Effective mass along ∇x from the ground state's density, in a tetragonal lattice with space group P4

In the infinite continuum, H = −∇² + (∇²√ρ)/√ρ has ground state √ρ, where

ρ = 1 + 0.4 C₁ − 0.3 C₂ − 0.1 C₃
C₁ = cos z
C₂ = cos x sin z + cos y sin z
C₃ = cos(2x − y) + cos(x + 2y)

The coordinates are the phases of the reciprocal basis vectors, in which ∇² = ∂x² + ∂y² + 1.5∂z². For small k along ∇x the lowest band is φ|k|². Bound φ = m/m*, which is also a mean-field condensate's superfluid fraction at this density.

Bounds and percentage ranges are rounded outwards (lower limits down, upper ones up). Percentages come from the printed numbers.

For periodic u, the state √ρ exp(iκ(x + u)) has energy κ²J, where J = ⟨ρ|∇(x + u)|²⟩ is a mean over the cell. The best u is exact to order κ², so φ = min J. Subdividing the cell proves 0.07 ≤ ρ ≤ 1.93, so φ ≥ 0.07. By Cauchy–Schwarz, any conserved current also gives a lower bound. A uniform one gives φ ≥ 1/⟨1/ρ⟩ ≥ 0.83, and straight streamlines (Leggett) the mean of each line's harmonic mean, φ ≥ 0.96. At fixed x, ρ averages to 1, so no u(x) improves on φ ≤ 1.

Any u has a residual r = ∇·ρ∇(x + u), and correcting it would lower J by exactly ⟨r (−∇·ρ∇)⁻¹ r⟩. Replacing ρ there by its extremes puts the minimum between J − R/0.07 and J − R/1.93, where R = ⟨r (−∇²)⁻¹ r⟩. These 24 waves are needed, with −∇²f = tf:

wave | t | mean square
f₁ = sin x sin z | 2.5 | 1/4
f₂ = sin(2x − y) | 5 | 1/2
f₃ = sin(x + 2y) | 5 | 1/2
f₄ = sin(x + y) | 2 | 1/2
f₅ = sin(x − y) | 2 | 1/2
f₆ = sin(x + y) sin z | 3.5 | 1/4
f₇ = sin(x − y) sin z | 3.5 | 1/4
f₈ = sin 2x | 4 | 1/2
f₉ = sin 2x sin z | 5.5 | 1/4
f₁₀ = sin 2y sin z | 5.5 | 1/4
f₁₁ = sin(2x − y) cos z | 6.5 | 1/4
f₁₂ = sin(x + 2y) cos z | 6.5 | 1/4
f₁₃ = sin x sin 2z | 7 | 1/4
f₁₄ = sin(x + y) cos 2z | 8 | 1/4
f₁₅ = sin(x − y) cos 2z | 8 | 1/4
f₁₆ = sin(2x + 2y) sin z | 9.5 | 1/4
f₁₇ = sin(2x − 2y) sin z | 9.5 | 1/4
f₁₈ = sin(3x + y) | 10 | 1/2
f₁₉ = sin 2x cos 2z | 10 | 1/4
f₂₀ = sin(x − 3y) | 10 | 1/2
f₂₁ = sin(3x − y) sin z | 11.5 | 1/4
f₂₂ = sin(x + 3y) sin z | 11.5 | 1/4
f₂₃ = sin(4x − 2y) | 20 | 1/2
f₂₄ = sin(2x + 4y) | 20 | 1/2

∇x·∇C₁ = 0, ∇x·∇C₂ = −f₁ and ∇x·∇C₃ = −2 f₂ − f₃. So u = 0 has r = 0.3 f₁ + 0.2 f₂ + 0.1 f₃ and R = 0.3²×(1/4)/2.5 + 0.2²×(1/2)/5 + 0.1²×(1/2)/5 ≈ 0.01400, giving 0.800 ≤ φ ≤ 0.993, which gains nothing from below. Next vary u in f₁, f₂ and f₃.

−∇·(C₁∇f₁) = 2 f₁₃
−∇·(C₂∇f₁) = (1/4) f₄ + (1/4) f₅ + (1/2) f₈ − f₁₄ − f₁₅ − (5/4) f₁₉
−∇·(C₃∇f₁) = −(1/4) f₇ − (3/4) f₁₀ + (7/4) f₁₆ + (9/4) f₂₁
−∇·(C₁∇f₂) = 5 f₁₁
−∇·(C₂∇f₂) = (3/2) f₇ + 2 f₉ + 3 f₁₇ + (7/2) f₂₁
−∇·(C₃∇f₂) = (5/2) f₁₈ + (5/2) f₂₀ + 5 f₂₃
−∇·(C₁∇f₃) = 5 f₁₂
−∇·(C₂∇f₃) = (3/2) f₆ + 2 f₁₀ + 3 f₁₆ + (7/2) f₂₂
−∇·(C₃∇f₃) = (5/2) f₁₈ − (5/2) f₂₀ + 5 f₂₄

With coefficients c₁, c₂ and c₃, J = 1 − 0.15 c₁ − 0.2 c₂ − 0.1 c₃ + 0.625 c₁² + 2.5 c₂² + 2.5 c₃². Near its minimum, u = 0.12 f₁ + 0.04 f₂ + 0.02 f₃ has J ≈ 0.9860 and
r = 0.009 f₄ + 0.009 f₅ + 0.009 f₆ + 0.015 f₇ + 0.018 f₈ + 0.024 f₉ + 0.003 f₁₀ − 0.08 f₁₁ − 0.04 f₁₂ − 0.096 f₁₃ − 0.036 f₁₄ − 0.036 f₁₅ + 0.039 f₁₆ + 0.036 f₁₇ + 0.015 f₁₈ − 0.045 f₁₉ + 0.005 f₂₀ + 0.069 f₂₁ + 0.021 f₂₂ + 0.02 f₂₃ + 0.01 f₂₄.
Then R ≈ 0.00111 (its largest parts being 30% from f₁₃, 22% from f₁₁ and 9.3% from f₂₁), so 0.970 ≤ φ ≤ 0.986. The best u has the symmetry of ∇x·∇ρ, and all such waves up to a cutoff give:

symmetrized waves in u | J ≤ | φ ≥ | φ ≤ | width/(1 − φ) | time
18 with t ≤ 5 | 0.986 | 0.971 | 0.986 | 97% | 3 ms
40 with t ≤ 8 | 0.9851 | 0.9800 | 0.9849 | 32% | 1 ms
94 with t ≤ 14.5 | 0.9848 | 0.9834 | 0.9847 | 8.4% | 10 ms
208 with t ≤ 25 | 0.98462 | 0.98442 | 0.98461 | 1.2% | 10 ms
346 with t ≤ 34 | 0.984597 | 0.984548 | 0.984595 | 0.31% | 32 ms

So 1.015646 ≤ m*/m ≤ 1.015695. The table's percentages take 1 − φ as 0.015405. Second order in ρ − 1 gives 1 − 0.01400, which is provably too high, by 9.1% to 9.4% of 1 − φ. Along ∇z, φ lies in [0.8829, 0.8830], so that direction is heavier.

Changing the modulation gives:

ρ | second order | certified φ
1 + 0.2 C₁ − 0.15 C₂ − 0.05 C₃ | 0.9965 | [0.9964, 0.9965]
1 − 0.3 C₂ − 0.1 C₃ | 0.9860 | [0.9854, 0.9855]
1 + 0.4 C₁ − 0.1 C₃ | 0.9950 | [0.9946, 0.9947]
1 + 0.4 C₁ − 0.3 C₂ | 0.9910 | [0.9903, 0.9904]